Bounds on the charge gap of isoindole in the Hubbard model

The molecule is C₈H₇N, with the SMILES c1ccc2c[nH]cc2c1. Its nine heavy atoms, numbered in that order, have one π orbital each, and the 10 bonds are 1–2–…–9, 1–9 and 4–8. The Hamiltonian is H = −t Σ hᵢⱼ + Σ εᵢnᵢ + U Σ nᵢ↑nᵢ↓, where hᵢⱼ = Σσ (c†ᵢσ cⱼσ + h.c.) hops along a bond. Here t = 1 and U = 2, so energies are in units of t. The site energy εᵢ is −2.5 on nitrogen 6, and 0 elsewhere.

E(N) is the lowest energy of this finite lattice model with N π electrons and any spin. We bound Δ = E(11) + E(9) − 2E(10), the model's ionization energy less its electron affinity.

Bounds are rounded outwards (lower ones down, upper ones up). Differences and percentages come from the printed numbers.

The Hückel levels are −3.239, −2.055, −1.194, −1.167, −0.295, 0.627, 1.295, 1.334 and 2.194, so 10 free electrons close a shell below a gap of 0.922. Atom by atom, the frontier orbitals are (0.26, −0.26, −0.34, 0.16, 0.54, 0, −0.54, −0.16, 0.34) at −0.295 and (0.27, 0.27, −0.44, 0.01, 0.44, −0.28, 0.44, 0.01, −0.44) at 0.627.

energy | N = 9 | N = 10 | N = 11 | second difference
free electrons | −15.605 | −15.900 | −15.273 | 0.922
least interaction energy | 0 | 2 | 4 | 0
best determinant found (upper bounds) | −10.942 | −10.145 | −8.464 | 0.884
Lanczos vector (upper bounds) | −11.393 | −10.704 | −8.908 | 1.107

The Lanczos vectors have spins 1/2, 0 and 1/2. To prove Δ > 0, lower bounds on E(9) and E(11) must add up to more than 2×(−10.704) = −21.408. For each N we minimize ⟨H⟩ over moments for which ⟨A†B⟩ is a positive semidefinite matrix and ⟨A†(Σnᵢ − N)⟩ = 0, averaging over the symmetry (1↔2, 3↔9, 4↔8, 5↔7), and verify the dual solution in interval arithmetic. For N = 9 and 11 every multiplet has a member with total Sᶻ = ½, so that is fixed too. Rung 0 draws A and B from 1, cᵢσ, nᵢ, nᵢ↑nᵢ↓, cᵢ↑cᵢ↓ and the spins Sᵢ, and each later rung adds a family, all together with adjoints, spin-rotated images and i ↔ j.

rung | added | most moments | seconds | E(9) ≥ | E(10) ≥ | E(11) ≥ | Δ ≥ | Δ ≤
0 | – | 263 | 0.5 | −14.462 | −13.900 | −11.273 | −4.327 | 7.499
1 | nᵢ↓cᵢ↑ on the 9 atoms | 375 | 0.6 | −11.783 | −11.041 | −9.314 | 0.311 | 1.781
2 | Sᶻᵢcⱼ↑ + S⁻ᵢcⱼ↓ on the 10 bonds | 850 | 2.6 | −11.566 | −10.849 | −9.082 | 0.760 | 1.397
3 | Sᶻᵢcₖ↑ + S⁻ᵢcₖ↓ on the 13 pairs i, k two bonds apart | 1970 | 19 | −11.504 | −10.785 | −9.028 | 0.876 | 1.269
4 | c†ⱼ↓cᵢ↑cᵢ↓ on the 10 bonds | 3024 | 51 | −11.493 | −10.781 | −9.016 | 0.899 | 1.261
5 | c†ᵢσ cⱼσ′ and cᵢσ cⱼσ′ on the 10 bonds | 3554 | 64 | −11.477 | −10.768 | −8.998 | 0.933 | 1.235

Rung 1 is the first to prove Δ > 0. By the last, 10 electrons are favoured over both 9 and 11 for every chemical potential between −10.704 + 11.477 = 0.773 and −8.998 + 10.704 = 1.706. From rung 5 on, the interaction provably widens the free gap of 0.922. Rung 4 shows that the determinants' 0.884 is too low. The last brackets on the three energies are 0.084, 0.064 and 0.090 wide, which makes that on Δ 0.302 wide, or 27% of the trial states' |Δ|.

Rung 3 gives these bounds when it is told less about the sector.

rung 3 with | E(9) ≥ | E(10) ≥ | E(11) ≥ | Δ ≥ | Δ ≤
no condition on Sᶻ | −11.542 | −10.785 | −9.069 | 0.797 | 1.269
only ⟨Σnᵢ⟩ = N | −11.542 | −10.785 | −9.069 | 0.797 | 1.269

These are some of the last rung's uncertified moments, with the symmetry-averaged trial states' in brackets.

moment | N = 9 | N = 10 | N = 11
⟨n₁⟩ | 0.952 (0.954) | 1.028 (1.027) | 1.140 (1.140)
⟨n₃⟩ | 0.924 (0.926) | 1.018 (1.016) | 1.188 (1.196)
⟨n₄⟩ | 0.991 (0.997) | 1.064 (1.065) | 1.115 (1.107)
⟨n₅⟩ | 0.832 (0.820) | 1.050 (1.052) | 1.169 (1.170)
⟨n₆⟩ | 1.602 (1.605) | 1.679 (1.679) | 1.774 (1.771)
Σ⟨nᵢ↑nᵢ↓⟩ | 1.745 (1.824) | 2.256 (2.314) | 2.868 (2.947)